Stretching zero-point energy of ethynol

Consider the 4 bonds of ethynol (SMILES C#CO), leaving out all other motion: 1 is C–C (1.210 Å, a = 1.87 Å⁻¹); 2 is C–O (1.307 Å, a = 2.1 Å⁻¹); 3 is C–H (1.072 Å, a = 1.87 Å⁻¹); 4 is O–H (0.970 Å, a = 2.38 Å⁻¹). With Δrᵢ a bond's extension and aᵢ its Morse parameter, let xᵢ = aᵢΔrᵢ ∈ ℝ, pᵢ = −i∂/∂xᵢ and yᵢ = 1 − exp(−xᵢ). Wilson's kinetic matrix and B3LYP/def2-SVP force constants, rounded and without couplings under 0.4%, give symmetric matrices g and f. In cm⁻¹, H = p·gp + y·fy, with

p·gp = 9.82p₁² + 10.8p₂² + 63.4p₃² + 101p₄² − 11p₁p₂ − 9.8p₁p₃ − 3.6p₂p₄,
y·fy = 124000y₁² + 49100y₂² + 46800y₃² + 35500y₄² + 5000y₁y₂ − 1100y₁y₃ − 1300y₁y₄ − 610y₂y₃ + 1200y₂y₄.

Bound its lowest eigenvalue E. All claims are about this model, not about experiment.

Bounds, including any figure marked "at least", are rounded outwards (lower ones down, upper ones up); within lower bounds, ε and d·η/2 are rounded up, and the bonds' energies down. The percentages below come from the printed numbers.

Uncoupled, each bond would be a Morse oscillator with energy √(gᵢᵢfᵢᵢ) − gᵢᵢ/4, in all 1101.030 + 725.503 + 1706.683 + 1868.292 = 5401.508. Since |2gᵢⱼpᵢpⱼ| ≤ ε(gᵢᵢpᵢ² + gⱼⱼpⱼ²) for ε = |gᵢⱼ|/√(gᵢᵢgⱼⱼ), and likewise for f, paying for the cross terms leaves the shares (0.268, 0.41, 0.803, 0.945) of the gᵢᵢ and (0.949, 0.945, 0.985, 0.975) of the fᵢᵢ. So E ≥ 555.84 + 452.16 + 1519.21 + 1793.71 = 4320.92, and with one quantum in bond 2 the next level is at least 5218.61.

Completing a square with any vector field F(x) gives p·gp ≥ div F − F·g⁻¹F. Take F = N(y − η) for a matrix N with diagonal d, so that div F = Σdᵢ(1 − yᵢ), and put η = f⁻¹d/2. What remains is a quadratic form, and

E ≥ tr N − d·η/2 whenever f − Nᵀg⁻¹N ⪰ 0.

For N = diag(649.3, 415.3, 1540.1, 1850.6) that matrix has the pivots 60400, 20800, 1860, 3.25, and E ≥ 4455.3 − 38.52. The choice N = √(gf) makes the matrix vanish. Its trace is half the sum of the harmonic frequencies 1131.6, 2296.5, 3494.4, 3786.9, which before their rounding is at least 5354.64. It has d = (1064.64, 679.39, 1717.45, 1893.16) and η = (0.00438, 0.00648, 0.0184, 0.0266), whose unrounded values give d·η/2 ≤ 45.59.

From above, take the product of exp(−bᵢ(1 − mᵢ)xᵢ + bᵢyᵢ), with b = (112.4, 67.43, 27.17, 18.75) and means ⟨y⟩ = m = (0.00453, 0.00697, 0.0185, 0.0266). Its energy is 2678.01 (kinetic) + 2677.44 (variances) + 46.12 (m·fm). Ritz's method multiplies it by polynomials in y. Each distance below is to the best opposite bound, 5309.05 or 5309.30, relative to the anharmonic correction 45.59.

method | bound | distance | time
N diagonal | ≥ 4416.78 | 1960% | 30 ms
N on bonds that meet (10 entries) | ≥ 5292.1 | 38% | 20 ms
N full (16 entries) | ≥ 5309.05 | 0.55% | 7 ms
degree 0 (1 function) | ≤ 5401.6 | 203% | 20 ms
degree 2 (15 functions) | ≤ 5315.0 | 13% | 30 ms
degree 4 (70 functions) | ≤ 5309.70 | 1.4% | 30 ms
degree 6 (210 functions) | ≤ 5309.33 | 0.61% | 40 ms
degree 8 (495 functions) | ≤ 5309.30 | 0.55% | 40 ms

Temple's inequality cannot start, since 5218.61 is 90.7 below the trial energy. So 5309.05 ≤ E ≤ 5309.30 for ethynol, and the uncoupled value is too high by at least 92.

Forcing some entries of N to zero, and maximizing its trace again, shows what the 5 kinds of pair with the largest |NᵢⱼNⱼᵢ| are worth; the loss is the fall in the lower bound. Couplings are relative to the geometric mean of the diagonal, and the correlation of the y's is the Ritz state's.

pairs | bonds | in g | in f | correlation | loss
(1,2) | C–C, C–O | −0.534 | 0.032 | −0.301 | 470
(1,3) | C–C, C–H | −0.196 | −0.007 | −0.097 | 250
(2,3) | C–O, C–H | 0 | −0.006 | −0.010 | 12
(2,4) | C–O, O–H | −0.055 | 0.014 | −0.033 | 16
(1,4) | C–C, O–H | 0 | −0.010 | 0.004 | 3.8

For other masses, recalculate the full N, and the Ritz value at degree 8 with b and m adapted to the new g. A deuteron on bond 3 makes g₃₃ = 34.18 and 4848.45 ≤ E ≤ 4848.72. A deuteron on bond 4 makes g₄₄ = 53.66 and 4806.75 ≤ E ≤ 4807.00. In this model deuterium therefore prefers bond 4 (O–H), by at least 41 cm⁻¹.

Gaps and ratios use the printed bounds unless stated. Intermediate decimals and uncertified values are each rounded from full precision. The final lower bound is that of the full N, kept to eight decimals.